Combining N-representability conditions on a budget: 7 electrons in 7 orbitals of CuCl⁻

CuCl⁻. It lies along z. We keep 7 electrons in 7 localized ROHF/def2-SVP orbitals of the doublet, and freeze the other 40. Filled in the mean field: 1 = dyz(Cu), 2 = dxz(Cu), 3 = dz²(Cu). Half filled: 4 = s(Cu). Empty: 5 = outer dz²(Cu), 6 = outer dyz(Cu), 7 = outer dxz(Cu). Outer orbitals lie beyond the valence shells.

H = Σ h_pq E_pq + ½ Σ (pq|rs)(E_pq E_rs − δ_qr E_ps), where E_pq = a_p†a_q + b_p†b_q, and a and b annihilate up and down electrons. Our bounds are for this finite model, defined by these rounded integrals, with h_pq = h_qp, (pq|rs) = (qp|rs) = (rs|pq) and all others zero. Repulsion integrals under 3 were replaced by their mean field. All energies are in millihartree.
h11 = −5282, h22 = −5282, h33 = −5228, h44 = −1779, h55 = −2454, h66 = −2330, h77 = −2330, h16 = 1193, h27 = 1193, h34 = −469, h35 = 1240, h45 = 227
(11|11) = 1017, (11|22) = 940, (11|33) = 941, (11|44) = 300, (11|55) = 626, (11|66) = 648, (11|77) = 612, (22|22) = 1017, (22|33) = 941, (22|44) = 300, (22|55) = 626, (22|66) = 612, (22|77) = 648, (33|33) = 970, (33|44) = 300, (33|55) = 636, (33|66) = 612, (33|77) = 612, (44|44) = 231, (44|55) = 291, (44|66) = 284, (44|77) = 284, (55|55) = 517, (55|66) = 486, (55|77) = 486, (66|66) = 516, (66|77) = 475, (77|77) = 516
(12|12) = 39, (13|13) = 26, (14|14) = 4, (15|15) = 9, (16|16) = 141, (17|17) = 12, (23|23) = 26, (24|24) = 4, (25|25) = 9, (26|26) = 12, (27|27) = 141, (34|34) = 17, (35|35) = 141, (36|36) = 9, (37|37) = 9, (45|45) = 29, (46|46) = 18, (47|47) = 18, (56|56) = 14, (57|57) = 14, (67|67) = 20
(11|16) = −262, (11|27) = −235, (11|34) = 92, (11|35) = −248, (11|45) = −43, (22|16) = −235, (22|27) = −262, (22|34) = 92, (22|35) = −248, (22|45) = −43, (33|16) = −235, (33|27) = −235, (33|34) = 96, (33|35) = −259, (33|45) = −44, (44|16) = −10, (44|27) = −10, (44|34) = 14, (44|35) = −10, (44|45) = 11, (55|16) = −99, (55|27) = −99, (55|34) = 54, (55|35) = −103, (55|45) = −3, (66|16) = −95, (66|27) = −96, (66|34) = 48, (66|35) = −100, (66|45) = −14, (77|16) = −96, (77|27) = −95, (77|34) = 48, (77|35) = −100, (77|45) = −14
(12|17) = −13, (12|26) = −13, (12|67) = 18, (13|14) = 4, (13|15) = −10, (13|36) = −10, (13|56) = 11, (14|46) = 7, (14|56) = 4, (15|36) = 8, (15|46) = 3, (16|27) = 117, (16|34) = −32, (16|35) = 123, (16|45) = 22, (17|26) = 12, (23|24) = 4, (23|25) = −10, (23|37) = −10, (23|57) = 11, (24|47) = 7, (24|57) = 4, (25|37) = 8, (25|47) = 3, (27|34) = −32, (27|35) = 123, (27|45) = 22, (34|35) = −35, (35|45) = 24, (46|56) = 8, (47|57) = 8

What is the best lower bound on the energy E of the lowest doublet that we can find, if the conditions that we add to P, Q and G may cost 5000 in all? The variational 2-RDM (two-electron reduced density matrix) lower bound, or bootstrap, is a semidefinite program. Its unknowns are the one- and two-body moments (expectation values), and it minimizes ⟨H⟩ under conditions that the true state meets. The moments that it finds, the minimizer, need not be those of any state. They can be taken real, and averaged over spin rotations and the changes of orbitals' signs that leave H unchanged. For an open shell, averaging over rotations makes the program smaller but the bound weaker. We start with the sum rules ⟨N⟩ = 7, ⟨E_pq N⟩ = 7⟨E_pq⟩ and ⟨S²⟩ = ¾, and with ⟨O†O⟩ ≥ 0 for every O that removes two electrons (the P condition), adds two (Q) or moves one (G).

For orbital 1, say, α1 = a1†a1, β1 = b1†b1, α1′ = 1 − α1, n1 = E11, m1 = 2 − n1, q1 = n1 − 1, S1 is its spin, and s1 and d1 project on single and double occupation. A configuration lists the number of electrons in each orbital. The upper bound comes from a trial state, here the lowest doublet eigenvector, at −17546.804. Its main configurations, with their weights rounded down, are 2221000 97.3%, 1211110 0.45%, 2111101 0.45%, 2212000 0.43%, 1121011 0.36%, 2201200 0.19%. Numbers are computed in floating point unless they are called proved. Proved bounds are rounded outwards. Unproved energies and gains can be off by 1 in their last digit, as we round them so that they add up. Working uses the printed numbers, an expectation value given without working uses the unrounded moments, and a 0 may be a small number rounded.

P, Q and G give −17548.916, which leaves a gap of 2.112. We show a few of the moments, rounded, in units of 10⁻⁴. We mostly pick ones that differ a lot from the trial state's, or that a test below depends on.
moment | meaning | trial state | minimizer
d6 | outer dyz(Cu) doubly occupied | 19 | 25
m1n6 | holes in dyz(Cu) times electrons in outer dyz(Cu) | 169 | 193
q4n5 | excess electrons in s(Cu) times electrons in outer dz²(Cu) | 3 | −16
S1·S4 | spin correlation of dyz(Cu) and s(Cu) | −2 | −35
S3·S4 | spin correlation of dz²(Cu) and s(Cu) | 0 | 37
S4·S6 | spin correlation of s(Cu) and outer dyz(Cu) | 1 | 21
E61² | a pair from dyz(Cu) to outer dyz(Cu) | −825 | −923
Against the trial state, the minimizer changes the terms of H that move no electrons by +3.26. Among the others, it saves most on moving a pair from dyz(Cu) to outer dyz(Cu) (−1.37), then a pair from dxz(Cu) to outer dxz(Cu) (−1.37), then a pair from dz²(Cu) to outer dz²(Cu) (−0.99).

Erdahl's T1 condition is ⟨O†O + OO†⟩ ≥ 0 for any sum O of products of three annihilators. The three-body terms cancel. T2 is like T1, but for products of a creator followed by two annihilators. The negative eigenvalues of the whole T1 matrix, over spin orbitals, add up to −510 in those units, with most weight on products of the orbitals 345 (13%), 346 (7%), 347 (7%) and 146 (6%). Those of T2 add up to −1330, led by 4†35 (4%), 3†34 (3%), 6†46 (2%) and 7†47 (2%).

To find the numbered tests, we scan thousands of simple inequalities at the minimizer, and pick a few that it breaks, favouring short ones with a large estimated gain.

(1) While s(Cu) holds one electron, the other orbitals have spin 0 or 1, to make ½ in all. Then S4·S = ½(S² + S4² − (S − S4)²) is ¾ or −¼. So S4·S ≤ ¾ s4.
⟨S4·S⟩ = ⟨¾ s4 + S1·S4 + S2·S4 + S3·S4 + S4·S5 + S4·S6 + S4·S7⟩ = ¾(9886) + (−35) + (−35) + 37 + 6 + 21 + 21 = 7429.5
⟨¾ s4 − S4·S⟩ = ¾(9886) − 7429.5 = −15, which is impossible. The trial state gives 1.2.

(2) X = β4 + α5 − α3′ takes integer values, so X(X − 1) ≥ 0.
⟨½X(X − 1)⟩ = ⟨α3′ − α3′β4 − α3′α5 + β4α5⟩ = 117 − 90 − 76 + 33 = −16, which is impossible. The trial state gives 0.5.

(3) This tests the amplitude for moving two electrons from dxz(Cu) and outer dyz(Cu) to dyz(Cu) and outer dxz(Cu) with the T2 operators u = b6†a2a6 and v = b6†a1a7, writing (u,v) for ⟨u†v + vu†⟩.
(u,u) = ⟨α2α6β6′ + α2′α6′β6⟩ = ⟨α6 − α2′α6 + α2′β6 − α6β6⟩ = 70 − 10 + 12 − 25 = 47
(v,v) = ⟨α1β6′α7 + α1′β6α7′⟩ = ⟨α7 + α1′β6 − α1′α7 − β6α7⟩ = 70 + 26 − 10 − 17 = 69
(u,v) = ⟨a1†a7†a6a2⟩ = −60
For O = 6u + 5v, (O,O) = 36(47) + 25(69) + 60(−60) = −183, which is impossible. The trial state gives 64.

(4) X = α1′ + α2′ + α3′ − α6 − α7 takes integer values, so X(X − 1) ≥ 0.
⟨½X(X − 1)⟩ = ⟨α6 + α7 + α1′α2′ + α1′α3′ − α1′α6 − α1′α7 + α2′α3′ − α2′α6 − α2′α7 − α3′α6 − α3′α7 + α6α7⟩ = 70 + 70 + 7 + 13 − 70 − 10 + 13 − 10 − 70 − 15 − 15 + 8 = −9, which is impossible. The trial state gives 0.4.

Braces limit O to some orbitals. Doublet or quartet limits O to that spin. We can ask that a few orbitals have a positive reduced density matrix, with only the electron numbers and spins that the other orbitals can complete. Its higher moments are new unknowns, shared with any other condition on those orbitals. Three-positivity is ⟨O†O⟩ ≥ 0 for every O with terms of degree one and three, with the three-body moments as new unknowns.
A condition's cost is its number of Lagrange multipliers: one for an equation or inequality, and r(r + 1)/2 for each spin block with r rows, which makes 3724 for P, Q and G. Its least eigenvalue is that of its matrix at the current minimizer, in the moments' units, with a row for each distinct product of operators. Its gain is the rise in the bound when we add it and solve again. A density matrix has a row for each allowed state. Higher moments are chosen to make the least eigenvalue as large as possible, even where kept conditions share them.
These are the candidates, each tried on its own. Some come from the tests. The others are of types drawn at random, with any orbitals picked from many choices for a large estimated gain, at this minimizer or at the one with another candidate added.
condition | cost | least eigenvalue | gain
(a) (2) alone | 1 | – | 0.027
(b) quartet T1 | 630 | −3.9 | 0.405
(c) T1 on {2,3,4,5,7} | 875 | −35 | 0.540
(d) density matrix of {1,2,6,7} | 943 | −0.13 | 0.496
(e) density matrix of {2,4,6,7} | 943 | −0.27 | 0.278
(f) density matrix of {1,3,4,6} | 943 | −0.39 | 0.294
(g) density matrix of {2,3,5,7} | 943 | −0.13 | 0.197
(h) three-positivity on {1,4,6} | 1094 | −6.7 | 0.166

Do the gains add? We try some pairs.
conditions | cost | sum of their gains | gain together
(a) and (b) | 631 | 0.432 | 0.441
(a) and (d) | 944 | 0.523 | 0.515
(b) and (d) | 1573 | 0.901 | 0.811
(b) and (e) | 1573 | 0.683 | 0.689
(b) and (f) | 1573 | 0.699 | 0.626
(b) and (h) | 1724 | 0.571 | 0.557
(c) and (d) | 1818 | 1.036 | 0.910
(c) and (e) | 1818 | 0.818 | 0.683
(c) and (f) | 1818 | 0.834 | 1.177
(c) and (h) | 1969 | 0.706 | 1.009
(d) and (g) | 1886 | 0.693 | 0.600
(f) and (h) | 2037 | 0.460 | 0.294
Of these pairs, (f) and (h) overlap most, by 0.166. (c) and (f) help each other most, by 0.343.

These are all the combinations that fit the budget and leave no room for another candidate.
conditions | cost | sum of their gains | gain together
(a), (b), (c), (d), (e) and (f) | 4335 | 2.040 | 1.260
(a), (b), (c), (d), (e) and (g) | 4335 | 1.943 | 1.075
(a), (b), (c), (d), (e) and (h) | 4486 | 1.912 | 1.219
(a), (b), (c), (d), (f) and (g) | 4335 | 1.959 | 1.248
(a), (b), (c), (d), (f) and (h) | 4486 | 1.928 | 1.245
(a), (b), (c), (d), (g) and (h) | 4486 | 1.831 | 1.202
(a), (b), (c), (e), (f) and (g) | 4335 | 1.741 | 1.228
(a), (b), (c), (e), (f) and (h) | 4486 | 1.710 | 1.226
(a), (b), (c), (e), (g) and (h) | 4486 | 1.613 | 1.171
(a), (b), (c), (f), (g) and (h) | 4486 | 1.629 | 1.201
(a), (b), (d), (e), (f) and (g) | 4403 | 1.697 | 1.138
(a), (b), (d), (e), (f) and (h) | 4554 | 1.666 | 1.093
(a), (b), (d), (e), (g) and (h) | 4554 | 1.569 | 1.087
(a), (b), (d), (f), (g) and (h) | 4554 | 1.585 | 0.991
(a), (b), (e), (f), (g) and (h) | 4554 | 1.367 | 1.089
(a), (c), (d), (e), (f) and (g) | 4648 | 1.832 | 1.251
(a), (c), (d), (e), (f) and (h) | 4799 | 1.801 | 1.245
(a), (c), (d), (e), (g) and (h) | 4799 | 1.704 | 1.141
(a), (c), (d), (f), (g) and (h) | 4799 | 1.720 | 1.238
(a), (c), (e), (f), (g) and (h) | 4799 | 1.502 | 1.214
(a), (d), (e), (f), (g) and (h) | 4867 | 1.458 | 1.082
We keep (a), (b), (c), (d), (e) and (f). Adding up the separate gains would have made the same choice.

The gap is now 0.852. What is still wrong with the minimizer?
moment | meaning | trial state | minimizer
m3 | holes in dz²(Cu) | 210 | 223
q4 | excess electrons in s(Cu) | 63 | 74
s4 | s(Cu) singly occupied | 9933 | 9922
E61E53 | electrons from dyz(Cu) to outer dyz(Cu) and from dz²(Cu) to outer dz²(Cu) | −1345 | −1371
E72E53 | electrons from dxz(Cu) to outer dxz(Cu) and from dz²(Cu) to outer dz²(Cu) | −1345 | −1374
Against the trial state, the minimizer changes the terms of H that move no electrons by +2.04. Among the others, it saves most on moving two electrons from dxz(Cu) and dz²(Cu) to outer dz²(Cu) and outer dxz(Cu) (−0.71), then two electrons from dyz(Cu) and dz²(Cu) to outer dz²(Cu) and outer dyz(Cu) (−0.62), then two electrons from dyz(Cu) and dxz(Cu) to outer dyz(Cu) and outer dxz(Cu) (−0.48).

The negative eigenvalues of T1 add up to −19, led by 135 (8%), 116 (8%), 146 (7%) and 345 (7%). Those of T2 add up to −79, led by 6†16 (5%), 6†15 (4%), 6†35 (4%) and 5†35 (3%).

T2′ extends T2 by letting each of its two squares add its own single annihilators, on any of the same orbitals, to O.
Leaving out each addition in turn would lose 0.000, 0.015, 0.167, 0.034, 0.015 and 0.186. So (2) could now be dropped. For comparison, P, Q and G would leave 0.737 with all of T1 at a cost of 6958, or 0.116 with all of T2′ at a cost of 74781.

For the member of the multiplet with Sz = S, which S₊ annihilates, instead of the average over rotations, P, Q and G alone would cost 10675 and leave an energy gap of 0.757.

For the conditions that we kept, the Lagrange multipliers write H as a constant plus terms with nonnegative expectation values (a sum-of-squares certificate, too long to print). Rounding them and the trial state, checking in exact arithmetic and rounding the result outwards proves −17547.657 ≤ E ≤ −17546.804.
Evaluating the certificate in the trial state shows where the remaining gap is, rounded so as to add up: 0.052 in P, 0.022 in Q, 0.568 in G, 0.013 in quartet T1, 0.048 in T1 on {2,3,4,5,7}, 0.073 in the density matrix of {1,2,6,7}, 0.034 in the density matrix of {2,4,6,7} and 0.042 in the density matrix of {1,3,4,6}. The other condition has under 0.001.